Ground-space overlaps and the gap of a qutrit chain with a matrix-product ground state

On an infinite chain with the states |0⟩, |1⟩, |2⟩, Ω has amplitudes ⋯A(s₁)A(s₂)⋯, where
A(0) = [[0,2], [1,0]]
A(1) = [[1,1], [−1,1]]
A(2) = [[2,0], [1,1]]
In H = Σhᵢ, each h projects 2 adjacent sites on the kernel of their density matrix in Ω. Bound the bulk gap Δ.

All bounds are rounded outwards (lower ones down, upper ones up). Percentages come from the printed bounds.

The entries of A(s₁)A(s₂) give the 2-site states that occur in Ω:
(1,1): 2|00⟩ − 2|01⟩ + 2|02⟩ + |10⟩ + 3|12⟩ + 2|21⟩ + 4|22⟩
(1,2): 2|01⟩ + 2|02⟩ + 2|10⟩ + 2|11⟩ + |12⟩ + 4|20⟩ + 2|21⟩
(2,1): |01⟩ + 2|02⟩ + |10⟩ − 2|11⟩ − |12⟩ + |20⟩ + 3|22⟩
(2,2): 2|00⟩ + |01⟩ − 2|10⟩ + |12⟩ + 2|20⟩ + 2|21⟩ + |22⟩
They span 4 of 9 dimensions. Products of length 2 span all 2×2 matrices and 3 sites have exactly 4 zero-energy states. So on any longer stretch those differ only by their end indices, and Ω is the infinite chain's only one.

Lower bounds. Let εₘ be the least nonzero level of m consecutive terms with open ends. Terms more than 1 apart commute, so their products are ≥ 0, and ‖h‖ ≤ 1. Squaring the block and adding its translates, as Knabe did, then gives Δ ≥ (mεₘ − 1)/(m − 1). Gosset and Mozgunov's weights j(m + 1 − j) on the terms give (35/32)(ε₅ − 1/7) at m = 5. A semidefinite program also finds a γ for which H² − γH splits into positive m-term pieces and positive distant products, so Δ ≥ γ.
m | largest matrix | εₘ ≥ | Knabe | Gosset–Mozgunov | unknowns in the program | γ | seconds
2 | 27 | 0.4346 | none | none | 15 | 0.0339 | 0.02
3 | 81 | 0.3157 | none | 0.0218 | 276 | 0.182 | 0.1
4 | 243 | 0.2643 | 0.0190 | 0.0765 | 3003 | 0.213 | 10
5 | 729 | 0.2428 | 0.0535 | 0.109 | – | not run | 0.5

The transfer map E(X) = ΣA(s)XA(s)ᵀ is [[5,1,1,5], [1,3,1,1], [1,1,3,1], [3,0,0,2]] on X₁₁,X₁₂,X₂₁,X₂₂. From (x − 2)(x³ − 11x² + 21x + 18) = 0 its top eigenvalue is λ = 8.154, with left eigenvector L = [[1,0.2407], [0.2407,0.8908]] and right R = [[1,0.3581], [0.3581,0.4875]]. The next in modulus is 3.48, so the correlation length is 1.17.

Inner products of n-site ground states are entries of Eⁿ:
E²: [[42,9,9,37], [12,11,7,11], [12,7,11,11], [21,3,3,19]]
E³: [[339,78,78,302], [111,52,44,100], [111,44,52,100], [168,33,33,149]]
E⁴: [[2757,651,651,2455], [951,311,295,851], [951,295,311,851], [1353,300,300,1204]]
E⁵: [[22452,5361,5361,19997], [7914,2179,2147,7063], [7914,2147,2179,7063], [10977,2553,2553,9773]]
They fix δ = ‖G_XY G_YZ − G_XYZ‖, where G projects on the zero-energy states of adjacent stretches X, Y, Z. Following Fannes, Nachtergaele and Werner, cover the chain by blocks XY of m terms, s = |X| = |Z| sites apart. Each is at least εₘ(1 − G), and those projectors add up to an operator with gap at least 1 − 2δ. Averaging over the s placements gives Δ ≥ (s/m)εₘ(1 − 2δ):
2+1+2 sites: δ ≤ 0.562, no bound
2+2+2 sites: δ ≤ 0.277, Δ ≥ (2/3)·0.3157·0.446 ≥ 0.0938
3+2+3 sites: δ ≤ 0.243, Δ ≥ (3/4)·0.2643·0.514 ≥ 0.101
3+3+3 sites: δ ≤ 0.109, Δ ≥ (3/5)·0.2428·0.782 ≥ 0.113
Nachtergaele's martingale method instead sorts an excitation by the leftmost site Z at which it leaves the ground space. If YZ has n sites and m terms, X is infinite and δ√n < 1, then Δ ≥ εₘ(1 − δ√n)²/m:
∞+2+1 sites: δ ≤ 0.228, δ√3 ≤ 0.395, Δ ≥ 0.4346·0.605²/2 ≥ 0.0795
∞+3+1 sites: δ ≤ 0.106, δ√4 ≤ 0.212, Δ ≥ 0.3157·0.788²/3 ≥ 0.0653
∞+4+1 sites: δ ≤ 0.047, δ√5 ≤ 0.106, Δ ≥ 0.2643·0.894²/4 ≥ 0.0528
∞+5+1 sites: δ ≤ 0.0205, δ√6 ≤ 0.051, Δ ≥ 0.2428·0.949²/5 ≥ 0.0437

One site has density matrix [[0.243,0.115,0.270], [0.115,0.202,0.189], [0.270,0.189,0.555]]. A single mode Σₓe^(ikx)(Oₓ − ⟨O⟩)Ω is orthogonal to Ω, so Δ is at most its energy f/S, where f and S are the Fourier sums over all x of ⟨O₀†HOₓ⟩ and of the connected Cₓ = ⟨O₀†Oₓ⟩. Cₓ and S come from unrounded values:
O | ⟨O⟩ | C₀, C₁, C₂ | f | k | S | Δ ≤
|0⟩⟨0| | 0.243 | 0.184, 0.00103, −0.0000999 | 0.301 − 0.00766 cos k | 0 | 0.186 | 1.58
|0⟩⟨1| | 0.115 | 0.189, −0.0204, 0.00496 | 0.232 − 0.0617 cos k | 0 | 0.162 | 1.06
|0⟩⟨2| | 0.270 | 0.482, 0.0395, 0.0205 | 0.691 − 0.0657 cos k | 0 | 0.633 | 0.988
|1⟩⟨0| | 0.115 | 0.230, −0.0204, 0.00496 | 0.261 − 0.0580 cos k | 0 | 0.203 | 1.000
|1⟩⟨1| | 0.202 | 0.161, 0.00442, 0.00412 | 0.210 − 0.0236 cos k | 0 | 0.184 | 1.02
|1⟩⟨2| | 0.189 | 0.519, 0.0631, 0.0161 | 0.482 − 0.0145 cos k | 0 | 0.687 | 0.681
|2⟩⟨0| | 0.270 | 0.171, 0.0395, 0.0205 | 0.188 + 0.0116 cos k | 0 | 0.322 | 0.620
|2⟩⟨1| | 0.189 | 0.166, 0.0631, 0.0161 | 0.180 + 0.0631 cos k | 0 | 0.334 | 0.728
|2⟩⟨2| | 0.555 | 0.247, −0.000661, 0.00752 | 0.324 − 0.0140 cos k | 0 | 0.270 | 1.15
Optimizing a plane wave of one tensor that replaces the A's on 1, 2, 3, 4, 5 sites (8, 24, 72, 216, 648 parameters, 2 s) gives Δ ≤ 0.239, 0.232, 0.231, 0.230, 0.230 at k = 0.

So 0.213 ≤ Δ ≤ 0.230, a width of 7.4% of the upper bound. Overlapping blocks reach 49% of the upper bound, and the martingale method 35%.